Bottom of the lowest band, from local energies, in an oblique lattice with plane group p1

A particle in the infinite continuum has H = −∇² + V, where

V = C₁ − 0.6 C₂ − 0.8 C₃
C₁ = sin x
C₂ = cos y
C₃ = cos(x + y)

The coordinates are the phases bᵢ·r of the cell's reciprocal basis, so ∇² = ∂x² + 0.5∂x∂y + 2∂y², with energies in units of ħ²b₁²/2m. Reciprocal vectors G = (h, j) have integer entries, and |G|² = h² + 0.5hj + 2j². Bound the least energy E₀, which is measured from V's mean.

Bounds are rounded outwards (lower ones down, upper ones up). Percentages come from the printed numbers.

Term by term V ≥ −(1×1 + 0.6×1 + 0.8×1) = −2.4, and subdividing the cell proves V ≥ v = −2.1. To improve on E₀ ≥ −2.1, write H = (∇ + ∇S)†·(∇ + ∇S) + ε, with S real and periodic. Here ε = V + ∇²S − |∇S|² is the local energy of exp(−S). The first term is nonnegative and annihilates exp(−S), so min ε ≤ E₀ ≤ max ε (Barta).

Build S from C₁, C₂ and C₃. Each symmetrized wave C below has −∇²C = tC, so its coefficient in ∇Cᵢ·∇Cⱼ is that in CᵢCⱼ times (tᵢ + tⱼ − t)/2.

wave | t | size at most
C₁ | 1 | 1
C₂ | 2 | 1
C₃ | 3.5 | 1
C₄ = cos x | 1 | 1
C₅ = sin y | 2 | 1
C₆ = sin(x − y) | 2.5 | 1
C₇ = sin(x + y) | 3.5 | 1
C₈ = cos 2x | 4 | 1
C₉ = sin(2x + y) | 7 | 1
C₁₀ = cos 2y | 8 | 1
C₁₁ = cos(x + 2y) | 10 | 1
C₁₂ = cos(2x + 2y) | 14 | 1

C₁² = 1/2 − (1/2) C₈, so |∇C₁|² = 1/2 + (1/2) C₈
C₁C₂ = (1/2) C₆ + (1/2) C₇, so ∇C₁·∇C₂ = (1/8) C₆ − (1/8) C₇
C₁C₃ = −(1/2) C₅ + (1/2) C₉, so ∇C₁·∇C₃ = −(5/8) C₅ − (5/8) C₉
C₂² = 1/2 + (1/2) C₁₀, so |∇C₂|² = 1 − C₁₀
C₂C₃ = (1/2) C₄ + (1/2) C₁₁, so ∇C₂·∇C₃ = (9/8) C₄ − (9/8) C₁₁
C₃² = 1/2 + (1/2) C₁₂, so |∇C₃|² = 7/4 − (7/4) C₁₂

For S = s₁C₁ + s₂C₂ + s₃C₃, ε has mean −0.5 s₁² − s₂² − 1.75 s₃², and its terms include C₁ times 1 − s₁, C₂ times −0.6 − 2 s₂ and C₃ times −0.8 − 3.5 s₃.

The coefficients 1, −0.3 and −8/35 would make ∇²S cancel V. Tuned for a term-by-term estimate, S = 0.16 C₁ − 0.23 C₂ − 0.22 C₃ gives
ε = −0.1504 + 0.84 C₁ − 0.14 C₂ − 0.03 C₃ − 0.11385 C₄ − 0.044 C₅ + 0.0092 C₆ − 0.0092 C₇ − 0.0128 C₈ − 0.044 C₉ + 0.0529 C₁₀ + 0.11385 C₁₁ + 0.0847 C₁₂.
The waves add up to at most 1.4945 in size, so E₀ ≥ −1.645.

Tuned for the true minimum, S = 0.43 C₁ − 0.17 C₂ − 0.19 C₃ gives
ε = −0.184525 + 0.57 C₁ − 0.26 C₂ − 0.135 C₃ − 0.072675 C₄ − 0.102125 C₅ + 0.018275 C₆ − 0.018275 C₇ − 0.09245 C₈ − 0.102125 C₉ + 0.0289 C₁₀ + 0.072675 C₁₁ + 0.063175 C₁₂.
At (3π/2, 0), ε ≈ −0.956, and subdivision proves −0.963 ≤ ε ≤ 0.87 everywhere.

Since min ε is concave in S, it can be maximized numerically, and then proved by subdivision. The listed waves join S in order of their terms' sizes in the last ε above. The shortfall is measured from the upper end of −0.5690 ≤ E₀ ≤ −0.5689, which Ritz's method and a Schur complement give in 415 fully symmetric functions (the ground state is positive, so it has that symmetry).

waves in S | rounded coefficients of C₁, C₂, C₃ | E₀ ≥ | relative shortfall | time
C₁, C₂ and C₃ | 0.43, −0.17, −0.18 | −0.962 | 69% | 44 ms
+ C₅, C₉ | 0.52, −0.20, −0.18 | −0.878 | 54% | 49 ms
+ C₄, C₈, C₁₁ | 0.67, −0.28, −0.16 | −0.688 | 21% | 63 ms
+ C₆, C₇, C₁₀, C₁₂ | 0.66, −0.24, −0.18 | −0.668 | 17% | 79 ms
+ 12 more from the previous row's ε | 0.70, −0.24, −0.20 | −0.634 | 11% | 0.2 s
+ 24 more from the previous row's ε | 0.74, −0.24, −0.21 | −0.602 | 5.8% | 0.5 s

Add one wave to C₁, C₂ and C₃ and optimize again, for six of the nine others. C₄ with a rounded coefficient of −0.099 gives E₀ ≥ −0.909 (removing 13% of the shortfall), C₅ with −0.084 gives −0.878 (21%), C₈ with −0.045 gives −0.907 (14%), C₉ with −0.030 gives −0.879 (21%), C₁₁ with 0.014 gives −0.912 (13%) and C₁₂ with 0.0070 gives −0.935 (6.9%).

Second-order perturbation theory gives −1²×(1/2)/1 − 0.6²×(1/2)/2 − 0.8²×(1/2)/3.5 ≈ −0.6814, which is provably too low, by about 20% of |E₀|.